Ising model on the square-octagon lattice, with J₁, J₂, J₃, J₄, J₅ and J₆

The infinite square-octagon lattice consists of the integer points (x, y) with exactly one coordinate divisible by 3, with metric R² = x² + y². Each site has a spin σ = ±1, and H = Σ J σᵢσⱼ, counting each pair once, with couplings labelled by symmetry class.

class | R² | example | pairs per site
1 | 1 | (1,0) to (2,0) | 1/2
2 | 2 | (1,0) to (0,1) | 1
3 | 4 | (−1,0) to (1,0) | 1/2
4 | 5 | (2,0) to (0,1) | 2
5 | 8 | (2,0) to (0,2) | 1
6 | 9 | (−2,0) to (1,0) | 1

Bound the ground-state energy per site, E₀, for (J₁, J₂, J₃, J₄, J₅, J₆) = (6, −1, 7, −2, −3, 1), (4, 2, −1, 1, −1, −1), (3, −2, 1, −1, 1, 1), (5, 3, 4, 2, 3, 2) and (8, 3, 2, 1, −1, 1).

With spatial averages C = ⟨σᵢσⱼ⟩, the energy per site is E = (1/2)J₁C₁ + J₂C₂ + (1/2)J₃C₃ + 2J₄C₄ + J₅C₅ + J₆C₆. An inequality that holds in every state of a small cluster can be averaged over all the cluster's symmetry images. That makes it a linear constraint on these moments in any configuration, periodic or not. Below, a, b, c, … are the values on a cluster's sites, in order, and brackets give the classes of their pairs. Each step adds a constraint that the last optimum violates, and minimizes E again. The steps were picked from a wider search, with the final certificate known.

For (6, −1, 7, −2, −3, 1), E = 3C₁ − C₂ + (7/2)C₃ − 4C₄ − 3C₅ + C₆. Term by term, E ≥ −31/2 at the moments (C₁, C₂, C₃, C₄, C₅, C₆) = (−1, 1, −1, 1, 1, −1).
On the triangle a (1,0), b (2,0), c (0,2) [ab in class 1; ac in 4; bc in 5], ⟨(a+b−c)²⟩ = 3 + 2C₁ − 2C₄ − 2C₅ ≥ 1, as the sum is odd, so L₁ = 1 + C₁ − C₄ − C₅ ≥ 0. It was −2 at the last optimum; now linear programming gives E ≥ −19/2 at (−1, 1, −1, 1, −1, −1).
On the right triangle a (−1,0), b (1,0), c (0,1) [ac, bc in 2; ab in 3], (a+b−c)² ≥ 1 gives L₂ = 1 − 2C₂ + C₃ ≥ 0. It was −2; now E ≥ −17/2 at (−1, 0, −1, 1, −1, −1).
On (−1,0), (1,0), (0,2) [ab in 3; ac, bc in 4], (a+b−c)² ≥ 1 gives L₃ = 1 + C₃ − 2C₄ ≥ 0. It was −2; now E ≥ −15/2 at (−1, 0, −1, 0, 0, −1).
On (−1,0), (1,0), (2,0) [bc in 1; ab in 3; ac in 6], (a+b+c)² ≥ 1 gives L₄ = 1 + C₁ + C₃ + C₆ ≥ 0. It was −2; now E ≥ −13/2 at (0, 0, −1, 0, 1, 0).
The certificate is E + 13/2 = 2L₁ + (1/2)L₂ + L₃ + L₄ + (1 + C₃) + (1 − C₅), in which no term is negative. From above, a search of periodic cells suggests σ = −1 only where x − y ≡ 0, 1 mod 4 (16-site cell). Per cell 4 of 8, 8 of 16, 8 of 8, 16 of 32, 0 of 16 and 8 of 16 pairs are antiparallel, which matches the optimum, so E₀ = −13/2.
Relative to the ordering energy (a uniformly random configuration’s energy minus this one’s), 13/2, the gap went 138%, 46%, 31%, 15%, 0, and dropping one constraint reopens it to 31% (L₁), 15% (L₂), 31% (L₃) or 15% (L₄). For general couplings the multipliers are (J₁ − 2J₆)/2 on L₁, −J₂/2 on L₂, (2J₆ − J₁ − 4J₄)/4 on L₃, J₆ on L₄, (J₁ + 2J₂ + 2J₃ + 4J₄ − 6J₆)/4 on (1 + C₃) and (2J₆ − J₁ − 2J₅)/2 on (1 − C₅). Varying J₅ alone, the proof holds for J₅ ≤ −2. Above −2 the structure is beaten by σ = −1 only where x − y ≡ 2 mod 3 (4-site cell), with moments (−1, 0, −1, 0, 0, 1).

For (4, 2, −1, 1, −1, −1), E = 2C₁ + 2C₂ − (1/2)C₃ + 2C₄ − C₅ − C₆. With L₁ to L₄, E ≥ −17/2 at (−1, −1, 1, −1, 1, 1).
On (1,0), (2,0), (0,1) [ab in 1; ac in 2; bc in 4], (a+b+c)² ≥ 1 gives L₅ = 1 + C₁ + C₂ + C₄ ≥ 0. It was −2; now E ≥ −9/2 at (−1, 1, 1, −1, 1, 1).
On (−2,0), (1,0), (0,2) [bc in 4; ac in 5; ab in 6], (b+c−a)² ≥ 1 gives L₆ = 1 + C₄ − C₅ − C₆ ≥ 0. It was −2; now E ≥ −23/6 at (−1/3, −1, 1, 1/3, 1/3, 1).
On (−2,0), (1,0), (0,1) [bc in 2; ac in 4; ab in 6], (b+c−a)² ≥ 1 gives L₇ = 1 + C₂ − C₄ − C₆ ≥ 0. It was −4/3; now E ≥ −7/2 at (−1, 0, 1, 0, 0, 1).
The certificate is E + 7/2 = (1/4)L₁ + (7/4)L₅ + (3/4)L₆ + (1/4)L₇ + (1/2)(1 − C₃). Take σ = −1 only where y ≡ 0 mod 2 (8-site cell). Per cell 2 of 4, 8 of 8, 0 of 4, 8 of 16, 0 of 8 and 4 of 8 pairs are antiparallel, and the moments are (0, −1, 1, 0, 1, 0), so E₀ = −7/2.
Relative to the ordering energy, 7/2, the gap went 143%, 29%, 9.5%, 0, and dropping one constraint reopens it to 9.5% (L₁), 86% (L₅), 29% (L₆) or 9.5% (L₇). The simpler choice of σ = −1 only where x ≡ 0 mod 3 (4-site cell) has moments (1, −1, 1, −1, −1, 1), so the certificate's nonzero term is L₁ = 4, and it lies (1/4)·4 = 1 above the lower bound.

For (3, −2, 1, −1, 1, 1), E = (3/2)C₁ − 2C₂ + (1/2)C₃ − 2C₄ + C₅ + C₆. With L₁ to L₇, E ≥ −7 at (−1, 1, 1, 1, −1, −1).
On the sites of L₅, (a+b−c)² ≥ 1 gives L₈ = 1 + C₁ − C₂ − C₄ ≥ 0. It was −2; now E ≥ −4 at (0, 1/2, 0, 1/2, −1, −1).
On the sites of L₇, (a+b−c)² ≥ 1 gives L₉ = 1 − C₂ − C₄ + C₆ ≥ 0. It was −1; now E ≥ −10/3 at (−1/3, 1/3, −1/3, 1/3, −1, −1/3).
On a (0,−1), b (−1,0), c (1,0), d (2,0), e (0,1) [cd in 1; ab, ac, be, ce in 2; ae, bc in 3; ad, de in 4; bd in 6], ⟨(b+c+d−a−e)²⟩ = 5 + 2C₁ − 8C₂ + 4C₃ − 4C₄ + 2C₆ ≥ 1, so L₁₀ = 2 + C₁ − 4C₂ + 2C₃ − 2C₄ + C₆ ≥ 0. It was −4/3; now E ≥ −13/4 at (−1/2, 0, 0, 1/2, −1, −1/2).
The certificate is E + 13/4 = (1/16)L₃ + (5/16)L₄ + (9/8)L₈ + (5/8)L₉ + (1/16)L₁₀ + (1 + C₅). Take σ = −1 only where 2x + y ≡ 0, 1 mod 4 (16-site cell). Per cell 6 of 8, 8 of 16, 4 of 8, 8 of 32, 16 of 16 and 12 of 16 pairs are antiparallel, which matches the optimum, so E₀ = −13/4.
Relative to the ordering energy, 13/4, the gap went 115%, 23%, 2.6%, 0, and dropping one constraint reopens it to 2.6% (L₃), 13% (L₄), 33% (L₈), 13% (L₉) or 2.6% (L₁₀). As C₁ = −1/2 − (1/8)L₃ + (3/8)L₄ + (3/4)L₈ − (1/4)L₉ − (1/8)L₁₀, any configuration within ε of E₀ has −1/2 − 2ε ≤ C₁ ≤ −1/2 + (6/5)ε.

For (5, 3, 4, 2, 3, 2), E = (5/2)C₁ + 3C₂ + 2C₃ + 4C₄ + 3C₅ + 2C₆. With L₁ to L₁₀, E ≥ −23/2 at (1, −1, −1, −1, −1, −1).
On the sites of L₂, (a+b+c)² ≥ 1 gives L₁₁ = 1 + 2C₂ + C₃ ≥ 0. It was −2; now E ≥ −59/6 at (1/3, −1/3, −1/3, −1, −1, −1).
On the sites of L₁, (a+b+c)² ≥ 1 gives L₁₂ = 1 + C₁ + C₄ + C₅ ≥ 0. It was −2/3; now E ≥ −17/2 at (1, 0, −1, −1, −1, −1).
On the sites of L₆, (a+b+c)² ≥ 1 gives L₁₃ = 1 + C₄ + C₅ + C₆ ≥ 0. It was −2; now E ≥ −6 at (0, 0, −1, −1, 0, 0).
On the sites of L₃, (a+b+c)² ≥ 1 gives L₁₄ = 1 + C₃ + 2C₄ ≥ 0. It was −2; now E ≥ −11/2 at (−1/3, −1/3, −1/3, −1/3, −1/3, −1/3).
On a (−1,0), b (1,0), c (2,0), d (0,1), e (0,2) [bc, de in 1; ad, bd in 2; ab in 3; ae, be, cd in 4; ce in 5; ac in 6], ⟨(a+b+c+d+e)²⟩ = 5 + 4C₁ + 4C₂ + 2C₃ + 6C₄ + 2C₅ + 2C₆ ≥ 1, so L₁₅ = 2 + 2C₁ + 2C₂ + C₃ + 3C₄ + C₅ + C₆ ≥ 0. It was −4/3; now E ≥ −5 at (0, 0, −1, 0, −1, 0).
The certificate is E + 5 = (1/4)L₃ + (1/4)L₁₁ + (3/4)L₁₃ + (5/4)L₁₅ + (1/4)(1 + C₃) + (1 + C₅). Take σ = −1 only where 3x + y ≡ 0, 1, 2, 3, 5, 10 mod 12 (16-site cell). Per cell 4 of 8, 8 of 16, 8 of 8, 16 of 32, 16 of 16 and 8 of 16 pairs are antiparallel, which matches the optimum, so E₀ = −5.
Relative to the ordering energy, 5, the gap went 130%, 97%, 70%, 20%, 10%, 0, and dropping one constraint reopens it to 10% (L₁₁), 13% (L₁₃) or 10% (L₁₅). Dropping just L₃ costs nothing. For general couplings the multipliers are (J₁ − 4J₄ + 2J₆)/4 on L₃, (2J₂ − J₁)/4 on L₁₁, (4J₆ − J₁)/4 on L₁₃, J₁/4 on L₁₅, (2J₃ + 4J₄ − J₁ − 2J₂ − 2J₆)/4 on (1 + C₃) and J₅ − J₆ on (1 + C₅). Varying J₄ alone, the proof holds for 7/4 ≤ J₄ ≤ 9/4. Below 7/4 the structure is beaten by σ = −1 only where 3x + y ≡ 0, 1, 5 mod 6 (8-site cell), with moments (−1, −1, 1, 1, −1, −1).

For (8, 3, 2, 1, −1, 1), E = 4C₁ + 3C₂ + C₃ + 2C₄ − C₅ + C₆. With L₁ to L₁₅, E ≥ −24/5 at (−1/5, −3/5, 1/5, −1/5, 1, −1).
On the sites of L₇, (a+b+c)² ≥ 1 gives L₁₆ = 1 + C₂ + C₄ + C₆ ≥ 0. It was −4/5; now E ≥ −14/3 at (−1/3, −1/3, −1/3, −1/3, 1, −1/3).
On the sites of L₁₀, ⟨(a+b+c+d+e)²⟩ = 5 + 2C₁ + 8C₂ + 4C₃ + 4C₄ + 2C₆ ≥ 1, so L₁₇ = 2 + C₁ + 4C₂ + 2C₃ + 2C₄ + C₆ ≥ 0. It was −4/3; now E ≥ −9/2 at (−1/2, 0, 0, −1/2, 1, −1/2).
The certificate is E + 9/2 = (3/4)L₁ + (3/4)L₄ + (19/8)L₅ + (1/8)L₁₆ + (1/8)L₁₇ + (1/4)(1 − C₅). Take σ = −1 only where 2x + 3y ≡ 0, 1, 2, 3, 5, 10 mod 12 (16-site cell). Per cell 6 of 8, 8 of 16, 4 of 8, 24 of 32, 0 of 16 and 12 of 16 pairs are antiparallel, which matches the optimum, so E₀ = −9/2.
Relative to the ordering energy, 9/2, the gap went 6.7%, 3.7%, 0, and dropping one constraint reopens it to 33% (L₁), 11% (L₅), 1.6% (L₁₆) or 3.7% (L₁₇). Dropping just L₄ costs nothing. The simpler choice of σ = −1 only where 3x + y ≡ 0, 1, 5 mod 6 (8-site cell) has moments (−1, −1, 1, 1, −1, −1), so the certificate's nonzero term is 1 − C₅ = 2, and it lies (1/4)·2 = 1/2 above the lower bound.

The searches whose results were kept took 0.4 s.